Beyond T2 with three-electron density matrices: H₂CSiH⁻, (8e, 7o)

The model geometry is planar Cs, with these bond lengths in Å: Si–C 1.77; C–H1 1.10; C–H2 1.10; Si–H3 1.57. Angles: H1–C–Si 127°, H2–C–Si 121°, H3–Si–C 98°. Dihedral: H1–C–Si–H3 0°. H is the Coulomb Hamiltonian of 8 electrons in the 7 natural orbitals of a ¹A′ CASSCF/cc-pVDZ solution, with 8 inner orbitals (7 a′, 1 a″) kept full. This finite model is defined by its integrals in double precision, and its lower bounds say nothing about the continuum.

Orbitals (Cs labels; main atomic weights):
1 (a′): on Si; Si 3s 72%, Si 3p 21%
2 (a′): σ(C–H1); H1 1s 38%, C 2s 27%, C 2p 26%
3 (a′): σ(Si–C); C 2p 50%, Si 3p 31%
4 (a″): π(Si–C); C 2p 60%, Si 3p 38%
5 (a″): π*(Si–C); Si 3p 57%, C 2p 40%
6 (a′): σ*(Si–C); Si 3p 42%, C 2s 23%, C 2p 13%
7 (a′): σ*(C–H1); H1 1s 47%, C 2p 35%

The determinant Φ with occupations |2222000⟩ lies at −328.4628 hartree. E is H's lowest singlet eigenvalue, in millihartree (mEh) from there, and −E will be called the correlation energy. How much of the gap that the two-electron conditions leave do the four three-electron conditions close, and which of them matter?

Energy bounds are rounded outwards (lower ones down, upper ones up). The gaps and percentages that follow come from the printed numbers, except the last sentence's shares, which are rounded to add up to 100%.

⟨H⟩ is linear in the one- and two-electron density matrices (the moments), so its minimum under conditions that every state obeys is a lower bound, here certified in interval arithmetic. The minimizing moments are called the optimum. With annihilators a, occupations n = a†a and their total N, ⟨B†B⟩ ≥ 0 for any linear combination B of monomials aa (D), a†a† (Q) or a†a (G). For aaa (T1) or a†aa (T2), the three-electron terms cancel in ⟨B†B + BB†⟩ ≥ 0. The moments are spin-invariant, and obey the sum rules ⟨X(N − 8)⟩ = ⟨XS_z⟩ = 0 for X = 1 or a†a.

Full CI (260 ¹A′ functions) gives a state Ψ with the leading weights |2222000⟩ 0.938, |2220200⟩ 0.029, |2211110⟩ 0.0088, |2022002⟩ 0.0033, |2202020⟩ 0.0027, |2112002⟩ 0.0024. Ψ proves E ≤ −74.2147 and is numerically exact, so a lower bound's gap to that is its own slack. With two-electron moments alone:
conditions | E ≥ | gap | gap over −E | seconds
DQG | −80.40 | 6.1853 | 8.3% | 0.1
DQG+T1 | −76.144 | 1.9293 | 2.6% | 0.2
DQG+T1+T2 | −74.468 | 0.2533 | 0.34% | 1.4

T1 and T2 each ask only that a sum of two squares be positive. With three-electron moments as further unknowns, each square can be held positive alone: ⟨B†B⟩ ≥ 0 for B of type aaa (D3) and a†a†a† (Q3), which add up to T1, and a†aa (E3) and a†a†a (F3), which add up to T2. The sum rules, now also with X = a†a†aa, tie the 56 electron triples to the 28 pairs. The unknowns grow from 365 to 3,903, and the new conditions are matrices of these sizes, by spatial symmetry.
operators | a′ | a″
D3, Q3, spin 1/2 | 60 | 52
D3, Q3, spin 3/2 | 15 | 20
E3, F3, spin 1/2 | 185 | 158
E3, F3, spin 3/2 | 75 | 72

Each line below adds some of them to DQG+T1+T2. An eigenvalue is the least value of a condition's mean square over B with coefficients of norm 1, and the last column has those below −10⁻⁵ of the conditions left out, at the optimum found. That optimum is uncertified. Its three-electron moments do not enter ⟨H⟩ and need not be unique, so one violated inequality can sometimes be mended at no cost, even where the whole condition cannot.
added | E ≥ | gap over −E | share of the DQG+T1+T2 gap closed | seconds | eigenvalues
D3 and Q3 | −74.467 | 0.34% | 0.4% | 75 | E3 −0.0029, F3 −0.0031
E3 | −74.2813 | 0.090% | 74% | 50 | Q3 −0.00036, F3 −0.00051
F3 | −74.2411 | 0.036% | 90% | 61 | D3 −0.00012, E3 −0.00023
E3 and F3 | −74.2219 | 0.0097% | 97% | 70 | –
all four | −74.2216 | 0.0093% | 97% | 143 | –

With D3 and Q3, the optimum violates F3, for example on orbitals 1 [on Si], 5 [π*(Si–C)] and 6 [σ*(Si–C)]. Take B₁ = a†₅↑a†₆↑a₁↓, B₂ = a†₁↑a†₆↑a₅↓ and B₃ = a†₁↑a†₅↑a₆↓.
rounded mean of | Ψ | optimum
B₁†B₁ = n₁↓(1−n₅↑)(1−n₆↑) = n₁↓ − n₁↓n₅↑ − n₁↓n₆↑ + n₁↓n₅↑n₆↑ | 0.94915 | 0.94876
B₂†B₂ = (1−n₁↑)n₅↓(1−n₆↑) | 0.00116 | 0.00110
B₃†B₃ = (1−n₁↑)(1−n₅↑)n₆↓ | 0.00028 | 0.00022
B₁†B₂ = −(1−n₆↑)a†₁↑a†₁↓a₅↓a₅↑ | 0.03113 | 0.03132
B₁†B₃ = (1−n₅↑)a†₁↑a†₁↓a₆↓a₆↑ | −0.01494 | −0.01511
B₂†B₃ = −(1−n₁↑)a†₅↑a†₅↓a₆↓a₆↑ | −0.00047 | −0.00014
For B = B₁ − 15B₂ + 17B₃, the last column gives ⟨B†B⟩ = 0.94876 + 225×0.00110 + 289×0.00022 − 30×0.03132 − 34×0.01511 + 510×0.00014 = −0.12210, against 0.08891 in Ψ. T2 lets this pass, because the optimum's ⟨BB†⟩ is about 14, which makes up for it. Imposing this 3×3 block alone gains next to nothing.

With E3, the optimum violates F3, for example on orbitals 1 [on Si], 2 [σ(C–H1)] and 4 [π(Si–C)]. Take B₁ = a†₁↑a†₄↑a₂↓ and B₂ = a†₁↑a†₂↑a₄↓.
rounded mean of | Ψ | optimum
B₁†B₁ = (1−n₁↑)n₂↓(1−n₄↑) = n₂↓ − n₁↑n₂↓ − n₂↓n₄↑ + n₁↑n₂↓n₄↑ | 0.00016 | 0.00018
B₂†B₂ = (1−n₁↑)(1−n₂↑)n₄↓ | 0.00002 | −0.00001
B₁†B₂ = −(1−n₁↑)a†₂↑a†₂↓a₄↓a₄↑ | 0.00000 | −0.00016
The last column's −0.00001 for B₂ is already impossible, and the cross term makes it worse. For B = B₁ + B₂, ⟨B†B⟩ = 0.00018 − 0.00001 − 2×0.00016 = −0.00015, against 0.00018 in Ψ. T2 lets this pass, because the optimum's ⟨BB†⟩ is about 0.037, which makes up for it. Imposing this 2×2 block alone gains next to nothing.

The optima can be compared with Ψ. In this selection, n with no arrow counts both spins, and S is an orbital's spin.
rounded mean of | Ψ | all four | DQG+T1+T2 | DQG
n₁ | 1.996 | 1.996 | 1.996 | 1.994
n₂ | 1.979 | 1.979 | 1.979 | 1.976
n₃ | 1.974 | 1.974 | 1.974 | 1.972
n₄ | 1.923 | 1.923 | 1.923 | 1.915
n₅ | 0.079 | 0.079 | 0.080 | 0.090
n₆ | 0.026 | 0.026 | 0.027 | 0.028
n₇ | 0.022 | 0.022 | 0.022 | 0.025
a†₅↑a†₅↓a₄↓a₄↑ | −0.169 | −0.169 | −0.169 | −0.178
a†₇↑a†₇↓a₂↓a₂↑ | −0.059 | −0.059 | −0.059 | −0.067
a†₆↑a†₆↓a₃↓a₃↑ | −0.054 | −0.054 | −0.054 | −0.055
S₄·S₅ | −0.008 | −0.008 | −0.008 | −0.006
S₃·S₆ | −0.006 | −0.006 | −0.006 | −0.007

So −74.2216 ≤ E ≤ −74.2147. The three-electron conditions divide the gap by about 0.2533/0.0069 = 37, for 102 times the run time. What is left is the sum of the certificate's squares in Ψ. In the one found, before rounding, F3 holds 57%, E3 holds 39%, Q3 holds 3% and the others 1%.